Two qubits with XY exchange, and one mode with transverse coupling

With Pauli matrices X, Y, Z and an untruncated oscillator a, in units of a's quantum,
H = 0.5Z₁ + Z₂ + 0.5(X₁X₂ + Y₁Y₂) + a†a + 0.6X₁(a + a†).
Bound the ground energy E from below, by sums of squares and by constraints on the ground state's moments.

Bounds are rounded outwards (lower ones down, upper ones up). Gaps and percentages come from the printed numbers, unless stated otherwise.

H is real and commutes with Z₁Z₂(−1)^(a†a). A Ritz state with up to 8 quanta gives E ≤ −1.73584059, which is S ≈ 0.236 below the uncoupled level at −1.500. Dropping the square A†A with A = 0.6X₁ + a leaves −0.36 + 0.5Z₁ + Z₂ + 0.5(X₁X₂ + Y₁Y₂), so E ≥ −1.8600, a gap of 0.53 S.

Any other squares A†A may be dropped too, if what remains acts on the qubits alone. Letting A combine a, a† and qubit operators of the same symmetry gives −1.7517, closing 87% of that gap. Further terms in A, the best pair first, with the runners-up in brackets:
Z₁Z₂a and Z₁Z₂a†: −1.7378, 98% closed (in their place, the pair with Z₁a would reach about −1.7380 and that with Y₁Y₂a −1.7433).
X₁X₂a and X₁X₂a†: −1.7374, 99% closed (in their place, the pair with Y₁Y₂a would reach about −1.7374 and that with Z₁a −1.7377).
iX₁Y₂a and iX₁Y₂a†: −1.73614, 99.8% closed (in their place, the pair with Z₂a would reach about −1.73618 and that with Y₁Y₂a −1.73707).

Pruned and rounded, such a certificate is H = R + Σ Qᵢⱼvᵢ†vⱼ, with Q positive semidefinite and given by its lower triangle:
v = (X₁, X₂, iY₁Z₂, Z₁X₂, iZ₁Y₂, a, a†, Z₁Z₂a, Z₁Z₂a†),
Q = [0.309; 0.057, 0.028; 0.247, 0.089, 0.351; −0.098, −0.039, −0.119, 0.176; 0.177, 0.056, 0.177, −0.211, 0.273; 0.23, −0.026, 0.03, 0.028, 0.01, 0.478; 0.055, 0.019, 0.059, −0.028, 0.047, −0.005, 0.019; 0.069, 0.051, 0.271, −0.004, −0.01, −0.014, 0.003, 0.489; 0.04, 0.014, 0.044, −0.004, 0.017, −0.003, 0.014, 0.005, 0.014].
Expanding reproduces H's terms with oscillators, here up to adjoints:
X₁a: 0.23 + 0.055 + 0.271 + 0.044 = 0.6
a†a: 0.478 + 0.019 + 0.489 + 0.014 = 1
X₂a: −0.026 + 0.019 − 0.01 + 0.017 = 0
iY₂a: 0.004 − 0.004 = 0
iY₁Z₂a: −0.069 + 0.04 − 0.03 + 0.059 = 0
Z₁X₂a: 0.028 − 0.028 = 0
iZ₁Y₂a: −0.051 + 0.014 − 0.01 + 0.047 = 0
a²: −0.005 + 0.005 = 0
Z₁Z₂a²: −0.003 + 0.003 = 0
Z₁Z₂a†a: −2·0.014 + 2·0.014 = 0
What remains is R = −1.17 + 0.578(Z₁ + Z₂) + 0.032(X₁X₂ − Y₁Y₂) + 0.578Z₁Z₂, whose lowest eigenvalue gives E ≥ −1.75. This short version closes 89% of the first gap.

Allowing every A that is linear in the oscillator is the same as minimizing ⟨H⟩ over moments of degree 2 with all ⟨A†A⟩ ≥ 0, and gives −1.73613. An eigenstate also has ⟨[H, O]⟩ = 0, which that optimum violates. Of the most violated cases, these four gain most, with shares from unrounded bounds:
[H, iX₁Y₂a†a] = 0.6i(Y₂a − Y₂a†) + Z₁a†a − Z₂a†a + 2X₁X₂a†a − Y₁Y₂a†a has the mean 0.037. Imposed alone, it closes 57% of what is left.
[H, X₂a] = −0.6X₁X₂ − X₂a + 2iY₂a − iY₁Z₂a has the mean 0.026. Imposed alone, it closes 45% of what is left.
[H, X₁X₂a²] = −1.2X₂a − 2X₁X₂a² + 2iX₁Y₂a² + iY₁X₂a² has the mean −0.069. Imposed alone, it closes 41% of what is left.
[H, X₁Z₂a] = −0.6Z₂ − iY₂a − X₁Z₂a + iY₁Z₂a has the mean −0.017. Imposed alone, it closes 40% of what is left.
A ground state has ⟨O†[H, O]⟩ ≥ 0 as well, since O cannot lower its energy. One case limits the fourth moment:
O = a²: ⟨1.2X₁a†²a + 2a†²a²⟩ ≤ 0.

In the table O runs over the products whose commutator fits the degree, and ⟨Oᵢ†[H, Oⱼ]⟩ is a positive matrix.
constraints | moments | lower bound | gap/S | time
degree 2: squares | 27 | −1.73613 | 0.0012 | 10 ms
and [H, O] | 27 | −1.73584063 | 1.7e-7 | 20 ms
and O†[H, O] | 27 | −1.73584061* | 8.5e-8 | 60 ms
degree 4: squares alone | 65 | −1.73613 | 0.0012 | 50 ms
and O†[H, O] for O = a² | 65 | −1.7358435 | 1.2e-5 | 30 ms
and [H, O] | 65 | −1.73584061 | 8.5e-8 | 40 ms
and O†[H, O] | 65 | −1.73584061* | 8.5e-8 | 0.1 s
*Proved, but the solver was too inaccurate to tell whether these constraints give more.
Squares of degree 4 alone gain nothing, as their quartic terms cannot cancel. The solver's residuals are bounded with the ground state's ‖aᵏψ‖ ≤ 0.6ᵏ, which follows from taking those powers for O. Maximizing ⟨H⟩ under the last row's constraints gives E ≤ −1.7358405 with no trial state.

With ⟨H⟩ held below the Ritz bound, the sixth row encloses these moments of the equal mixture of ground states:
moment | first row's optimum (uncertified) | proved
⟨Z₁⟩ | −0.739 | [−0.7376, −0.7375]
⟨Z₂⟩ | −0.971 | [−0.9686, −0.9685]
⟨X₁X₂⟩ | −0.134 | [−0.1354, −0.1353]
⟨Y₁Y₂⟩ | −0.036 | [−0.0399, −0.0397]
⟨X₁a⟩ | −0.430 | [−0.4264, −0.4263]
⟨a²⟩ | 0.258 | [0.2558, 0.2559]
⟨a†a⟩ | 0.205 | [0.2007, 0.2008]